A donor with mass ratio 2 in a magnetic field of 4, m = −1, odd in z: a short moment bootstrap, with its complete proof

An electron moves at distance r from a charge 1 fixed at the origin, and at distance ρ from the z axis. Its mass is 2 along z and 1 across, so throughout, the z terms of ∇² and of products of gradients are divided by 2. A magnetic field of strength 4 is parallel to z. In the symmetric gauge, and with spin left out, it adds 4²/8 times the squared distance from the axis, and 4/2 times the angular momentum about it. E is the lowest level with angular momentum −1 about the z axis that is odd in z. In the crystal's effective atomic units
  H = −∇²/2 + V, with V = −1/r − 2 + 2ρ².
A large variational calculation gives E ≈ 1.58944 (computed), and the continuum for this symmetry starts at 2. The task is to bound E from both sides without a basis set, by a proof that can be checked by hand.

The configurations are 0 ≤ ρ ≤ r. The lowest state is unique and has no nodes beyond those that its symmetry forces, so it is χ times a function of r and ρ, where χ = (x − iy)z. As ∇²χ = 0, ∇²(χf) = χΔf, where Δf = ∇²f + 2∇χ·∇f/χ. Then
  |∇r|² = 1/2 + ρ²/(2r²), |∇ρ|² = 1, ∇r·∇ρ = ρ/r, Δr = 5/r − ρ²/(2r³), Δρ = 3/ρ.

Let ψ be the lowest state, ⟨X⟩ the mean of X with weight |ψ|², and g = ∇ ln(ψ/χ). For any function f, ⟨f(H − E)⟩ = 0, which after integrating by parts reads
  ⟨f|g|²/2 + f(V − E) − Δf/4⟩ = 0.
For any vector field Y, integrating by parts gives
  ⟨Y·g + div Y/2⟩ = 0,
where div includes the weight |χ|², so that div(h∇v) = ∇h·∇v + hΔv. Here Y and ∇f must stay bounded near the charges, have no jumps, and grow at most like a power, so that no boundary term is left. The bootstrap keeps a few of these identities, forgets that they come from a wave function, and allows any probability distribution of the configuration and of g that satisfies them. The bound is the lowest energy of any allowed distribution. An identity that this distribution already satisfies can't improve it alone. One that it violates may not either, if other distributions tie with it. To prove a bound, add the identities with multipliers, so that f and Y become sums, and κ multiplies the virial theorem, ⟨|g|²/2 − V′/2⟩ = 0, where V′ is the derivative of V with respect to a dilation, which multiplies each term by its degree in length. Completing the square in g gives
  ⟨f(V − E) − κV′/2 − Δf/4 + div Y/2 − |Y|²/(2(f + κ))⟩ ≤ 0, provided that f ≥ 0 and f + κ ≥ 0.
So if the function in these brackets is nowhere negative with E₀ in place of E, then (E − E₀)⟨f⟩ ≥ 0, and E ≥ E₀. “Proved” means that this was verified rigorously for all configurations by Bernstein subdivision. Proved bounds are rounded outwards, the window comes from the printed bounds, and its percentage is rounded up. Limits are for ε → 0⁺, and a vanishing probability can still add to a mean that is large there. The distributions are rounded, so they meet even the kept identities only to within about 3% of their terms.

Each round scans a list of 11 simple identities for single additions, taking each f with its matching Y. It also looks for groups, by adding all the identities up to some degree and, if they gain, dropping the least useful in turn. It sets aside additions that gain too little, are numerically doubtful, or would bring more than 6 new identities or 9 in all. Of the rest it keeps the one with the largest estimate of ln(old gap/new gap)/(n + 1), even if another has a better bound. Here n is the number of identities added, and the gap is to the computed E. Any other additions shown are picked afterwards, and only if their bounds are worse and don't nearly tie. The tests on the distributions also come afterwards, and play no part in the choice.

Start with (1) and (2):
  (1) f = 1: ⟨|g|²⟩/2 − ⟨1/r⟩ − 2 + 2⟨ρ²⟩ − E = 0.
  (2) Y = ∇r: ⟨∇r·g⟩ + 5⟨1/r⟩/2 − ⟨ρ²/r³⟩/4 = 0.
With f = 1 and Y = 0.5∇r, E ≥ −2.1 is proved.

Round 1. Some of the candidate identities:
  (3) f = ρ²: ⟨ρ²|g|²⟩/2 − 2 − ⟨ρ²/r⟩ − 2⟨ρ²⟩ + 2⟨ρ⁴⟩ − E⟨ρ²⟩ = 0.
  (4) Y = ρ²∇r: ⟨ρ²∇r·g⟩ + 7⟨ρ²/r⟩/2 − ⟨ρ⁴/r³⟩/4 = 0.
  (5) The virial theorem, from ⟨[H, G]⟩ = 0 for the generator G of dilations: ⟨|g|²⟩/2 − ⟨1/r⟩/2 − 2⟨ρ²⟩ = 0.
  (6) Y = ρ∇ρ: ⟨ρ∇ρ·g⟩ + 2 = 0.
Adding identities to those kept so far would give (computed):
  (3) and (4): no gain (meaning under about 1% of what is left to gain)
  (5): no gain
  (6): E ≥ 1.1
Keep (6). With f = 1 and Y = 0.6∇r + 1.61ρ∇ρ, E ≥ 1.12 is proved.
The allowed distribution with the lowest energy is about this one (computed), which no wave function has:
  probability 0.902 at r = 1, ρ = 1 (perpendicular to the axis), with g = −0.6∇r − 1.61∇ρ
  probability 0.098 at r = 1/ε, ρ = 0 (far away, along the axis), with g = −0.6∇r

Round 2. Some of the candidate identities, tested on this distribution with E = 1.12:
  (3) as above.
    Here the left side is 2.20 − 2.00 − 0.90 − 1.80 + 1.80 − 1.01 ≈ −1.71.
  (7) f = r: ⟨r|g|²⟩/2 − 5⟨1/r⟩/4 + ⟨ρ²/r³⟩/8 − 1 − 2⟨r⟩ + 2⟨rρ²⟩ − E⟨r⟩ = 0.
    Here the left side tends to −∞.
  (8) Y = r∇r: ⟨r∇r·g⟩ + 11/4 = 0.
    Here the left side tends to −∞.
  (4) as above.
    Here the left side is −1.99 + 3.16 − 0.23 ≈ 0.94.
  (5) as above.
    Here the left side is 2.21 − 0.45 − 1.80 ≈ −0.04.
  (9) f = r²: ⟨r²|g|²⟩/2 − 11/4 − ⟨r⟩ − 2⟨r²⟩ + 2⟨r²ρ²⟩ − E⟨r²⟩ = 0.
    Here the left side tends to −∞.
  (10) Y = r²∇r: ⟨r²∇r·g⟩ + 3⟨r⟩ + ⟨ρ²/r⟩/4 = 0.
    Here the left side tends to −∞.
Adding identities to those kept so far would give (computed):
  (7) and (8): no gain
  (3) and (4): E ≥ 1.29
  (5): no gain
  (9) and (10): no gain
Keep (3) and (4). Leaving one of them out would give, for example (computed):
  (3) alone: no gain
With f = 1 + 0.1ρ² and Y = (0.45 + 0.4ρ²)∇r + 1.77ρ∇ρ, E ≥ 1.27 is proved.
The allowed distribution with the lowest energy is about this one (computed), which no wave function has:
  probability 0.607 at r = 1.19, ρ = 1.19 (perpendicular to the axis), with g = −0.89∇r − 1.85∇ρ
  probability 0.38 at r = 1/ε + 0.24, ρ = 0.24 (far away, along the axis), with g = −0.47∇r − 0.422∇ρ
  probability 0.013 at r = 0.05, ρ = 0.05 (perpendicular to the axis), with g = −0.451∇r − 0.088∇ρ

Round 3. Some of the candidate identities, tested on this distribution with E = 1.27:
  (7) as above.
    Here the left side tends to −∞.
  (8) as above.
    Here the left side tends to −∞.
  (11) Y = rρ∇ρ: ⟨rρ∇ρ·g⟩ + 2⟨r⟩ + ⟨ρ²/r⟩/2 = 0.
    Here the left side tends to +∞.
  (5) as above.
    Here the left side is 2.34 − 0.39 − 1.76 ≈ 0.19.
Adding identities to those kept so far would give (computed):
  (5): E ≥ 1.289
  (5), (7), (8) and (11): E ≥ 1.580
  (7) and (8): no gain
Keep (5), (7), (8) and (11). Leaving one of them out would give, for example (computed):
  (7), (8) and (11) alone: E ≥ 1.564
  (5), (7) and (8) alone: E ≥ 1.289
With none left out, the optimum is near f = 1 + 2.01r, Y = (1.58 + 2.51r − 0.000463ρ²)∇r + (4.02rρ − 0.556ρ)∇ρ and κ = 0.363. The best bound proved along the way, by Bernstein subdivision, is E ≥ 1.5793, with f = 1 + 2r, Y = (1.5756 + 2.5r)∇r + (4rρ − 0.5454ρ)∇ρ and κ = 0.36.

No short proof is found for E₀ = 1.578 or 1.576, so settle for E₀ = 1.57. Try larger and larger scales for the multipliers, rounding them to whole numbers one at a time and optimizing the rest again. The shortest proof found has f = 19 + 38r, Y = (30 + 48r)∇r + (76rρ − 11ρ)∇ρ and κ = 7. Then
  Δf = 190/r − 19ρ²/r³
  div Y = 150/r − 15ρ²/r³ + 220 + 304r + 76ρ²/r
  |Y|² = (30 + 48r)²/2 + (76rρ − 11ρ)² + 2ρ(30 + 48r)(76rρ − 11ρ)/r + ρ²(30 + 48r)²/(2r²)
  U = f(V − E₀) − κV′/2 − Δf/4 + div Y/2 = 5/r − 2.75ρ²/r³ + 4.17 + 16.34r + 38ρ²/r + 24ρ² + 76rρ²
No term of f or of f + κ is negative, so it remains to show that 2(f + κ)U ≥ |Y|². Multiply by D = 50r³, which is positive:
  2DU = 500r² − 275ρ² + 417r³ + 1634r⁴ + 3800r²ρ² + 2400r³ρ² + 7600r⁴ρ²
  D|Y|² = 22500r³ + 22500rρ² + 72000r⁴ + 39000r²ρ² + 57600r⁵ + 238850r³ρ² + 281200r⁴ρ² + 288800r⁵ρ²
  N = D(2(f + κ)U − |Y|²) = 13000r² − 7150ρ² + 7342r³ − 32950rρ² − 13670r⁴ + 59800r²ρ² + 4492r⁵ − 32050r³ρ² + 7600r⁴ρ²
Put ρ = rv, with r ≥ 0 and 0 ≤ v ≤ 1. Then
  N = 13000r² + 7342r³ − 13670r⁴ − 7150r²v² + 4492r⁵ − 32950r³v² + 59800r⁴v² − 32050r⁵v² + 7600r⁶v²
Rounding each coefficient down gives N ≥ 100Q, where
  Q = r²Q₁
  Q₁ = 130 + 73r − 140r² − 72v² + 44r³ − 330rv² + 590r²v² − 330r³v² + 76r⁴v²
    = (1 − v²)Q₂ + v²Q₃
  Q₂ = 130 + 73r − 140r² + 44r³
    Its terms come closest to cancelling near r = 2.1, so try simple squares, including some that are small there, and choose among them by linear programming:
    = 2(13 + 21r)(2 − r)² + 26 + 9r + 2r² + 2r³
  Q₃ = 58 − 257r + 450r² − 286r³ + 76r⁴
    Its terms come closest to cancelling near r = 0.58, so try simple squares, including some that are small there, and choose among them by linear programming:
    = 9(3 − 8r + 4r²)²/2 + 3(3 − 5r)²/2 + 4 + 4r + 33r²/2 + 2r³ + 4r⁴
In the final forms, every term is a product of squares and of factors that are nonnegative in the allowed ranges, so N ≥ 0 everywhere, and E ≥ 1.57.

For an upper bound, try ψ = χP exp(−S), with S = αr and P a polynomial. With the parameters optimized (computed), a constant polynomial gives 2.1537. Add up to three more terms, one at a time, for as long as each closes at least 5% of the gap to the computed E and leaves the working short.
For the first of them, eight candidates are tried. The best, and a few of those that do clearly worse, would give:
  r² − ρ²: 1.8877
  ρ⁴: 2.0450
  r⁴: 1.9025
Keep r² − ρ².
The other seven are tried for the next term, and are listed in the same way:
  ρ⁴: 1.8646
  r: 1.8096
  rρ²: 1.8695
Keep r.
The other six are tried for the next term, and are listed in the same way:
  ρ⁴: 1.7563
  ρ²: 1.7407
  rρ²: 1.7341
Keep rρ².

Take S = 3r and P = 1 − 3(r² − ρ²) − 6r + rρ². By the variational principle E ≤ ⟨WP² + |∇P|²/2⟩/⟨P²⟩, where ⟨X⟩ is now the mean of X with weight |χ|² exp(−2S). Here
  W = V + ΔS/2 − |∇S|²/2 = 13/(2r) − 3ρ²/(4r³) − 17/4 − 9ρ²/(4r²) + 2ρ²
  P² = 1 − 12r + 30r² + 6ρ² + 36r³ − 34rρ² + 9r⁴ − 30r²ρ² + 9ρ⁴ − 6r³ρ² + 6rρ⁴ + r²ρ⁴
  |∇P|²/2 = 9 + 9ρ²/r² + 18r − 18ρ²/r + 9r² − 3ρ⁴/r² − 24ρ² − 3rρ² + 3ρ⁴/r + 2r²ρ² + ρ⁶/(4r²) + 9ρ⁴/4
Averaged over directions with weight |χ|², ρ² → 4r²/7, ρ⁴ → 8r⁴/21 and ρ⁶ → 64r⁶/231. The radial integral has the weight r⁶, with r from 0 to ∞. Every integrand is then a polynomial times an exponential, and ∫rⁿ exp(−kr) = n!/kⁿ⁺¹.
With the exact means, ⟨P²⟩ = 4586/81 and ⟨WP² + |∇P|²/2⟩ ≈ 98.5581, which proves E ≤ 1.7408.

Together, 1.57 ≤ E ≤ 1.7408, a window of 0.1708. The continuum for this symmetry starts at 2, so the state is bound, and the window is at most 66% of its binding energy.